30 bosons on Haldane's sphere at 2l = 9 with Coulomb repulsion

N = 30 bosons share the 10 orbitals of one Landau level on a sphere, a finite shell with l = 9/2. That is one flux quantum above the value 2l = (1/3) N − 2 of the Read–Rezayi ν = 3 state. With n_m the number of pairs of angular momentum 2l − m (m even), and Haldane's pseudopotentials V_m as coefficients,
H = 0.9762 n₀ + 0.3867 n₂ + 0.2999 n₄ + 0.2654 n₆ + 0.2508 n₈.
These are the rounded values for 1/r (in units of e²/εℓ) in the n = 0 Landau level, with r the chord in magnetic lengths ℓ and radius √(9/2). There is no neutralizing background. Bound the ground-state energy E.

Bounds are rounded outwards (lower ones down, upper ones up), and the certificate's constant down. Gaps come from the printed numbers, and the shares of the excess are rounded to sum to 100%.

The 5 numbers n_m ≥ 0 sum to 435. Spread evenly over the pair states they give 239.31, the mean energy of all 2.1×10⁸ states. The occupations 4 0 0 14 0 0 0 0 12 0 of the L_z orbitals give E ≤ 206.39. An unrestricted condensate (60 ms) gives E ≤ 208.94. Gaps to the best upper bound are given as shares of the 32.92 gained below that mean.

Minimizing ⟨H⟩ over mean n_m, under conditions that every state obeys, bounds E from below. The rank-k density multipole has the square G_k = 30 + 2 Σ R_k(m) n_m ≥ 0, where the 6j symbol in R_k(m) = 10(−1)^m{9/2 9/2 9−m; 9/2 9/2 k} makes it a polynomial in x = (9 − m)(10 − m)/49.5 − 1: R₁ = x, R₂ = (99 x² + 2 x − 33)/64.
With G₁ alone, the minimum 156.29 has n₂ ≈ 297.69 and n₄ ≈ 137.31, where R₁ ≈ 0.131, −0.394 and G₁ = 0. Dually, with rounded multipliers, every V_m ≥ 0.3649 + 0.1653 R₁, and Σ R_k n_m ≥ −15, so E ≥ 435·0.3649 − 15·0.1653 ≥ 156.25.
With G₁ and G₂ alone, the minimum 187.44 has n₀ ≈ 55.99, n₂ ≈ 277.65 and n₈ ≈ 101.36, where R₂ ≈ 0.545, −0.485, 0.879 and G₁ = G₂ = 0. Dually, again with rounded multipliers, every V_m ≥ 0.4558 + 0.4581 R₁ + 0.2668 R₂, so E ≥ 435·0.4558 − 15·0.7249 ≥ 187.39.
With G₁, …, G₃ alone, the minimum 197.08 has n₀ ≈ 78.38, n₂ ≈ 210.86, n₄ = 129/13 and n₆ ≈ 135.84, where R₃ ≈ 0.294, −0.261, 0.451, 0.092 and G₁ = G₂ = G₃ = 0.
Each row gives the bound, and the multipole that its minimum violates most, both from unrounded n_m.
conditions | E ≥ | gap | worst multipole | time
G_k, k ≤ 1 | 156.29 | 152% | G₂ = −338 | <1 ms
G_k, k ≤ 2 | 187.44 | 58% | G₃ = −236 | <1 ms
G_k, k ≤ 3 | 197.08 | 28% | all ≥ 0 | <1 ms
Onsager's choice, subtracting the potential's own multipole expansion, gives 192.04 (gap 44%).

A rounded certificate for the full linear program subtracts
0.2034 G₁ + 0.1205 G₂ + 0.0557 G₃
from H, leaving the constant −11.38800 and pair energies ≥ 0.47919. So E ≥ 435·0.47919 − 11.38800 ≥ 197.05. The best trial state's excess of 9.34 over that sits, by unrounded values, in G₁ (44%), G₂ (33%) and G₃ (21%), with the other 2% in smaller terms. The unrounded certificate, which isn't printed, proves the stronger 197.08.

In all, 197.08 ≤ E ≤ 206.39, with the lower bound from the unrounded certificate.

The mean n_m at each optimum, and the structure factor from all the unrounded n_m (uncertified):
m | x | spread evenly | linear program | best trial
0 | 0.82 | 150.27 | 78.38 | 95.06
2 | 0.13 | 118.64 | 210.86 | 183.23
4 | −0.39 | 87.00 | 9.92 | 35.41
6 | −0.76 | 55.36 | 135.84 | 116.06
8 | −0.96 | 23.73 | 0 | 5.24
G_k/30 for k = 1, …, 9, linear program: 0, 0, 0, 1.61, 11.20, 3.49, 0.41, 5.89, 3.71.
Best trial: 0.66, 0.86, 1.19, 1.98, 9.04, 3.48, 1.36, 5.45, 3.68.

Adding ⟨H⟩ ≤ 206.39 and extremizing each quantity proves that every ground state has 78.38 ≤ ⟨n₀⟩ ≤ 101.38, 110.09 ≤ ⟨n₂⟩ ≤ 215.57, ⟨G₅⟩ ≤ 345.69 and G₁ ≤ 45.8. As L(L + 1) = 24.75 G₁, its angular momentum is L ≤ 33, out of a possible 135.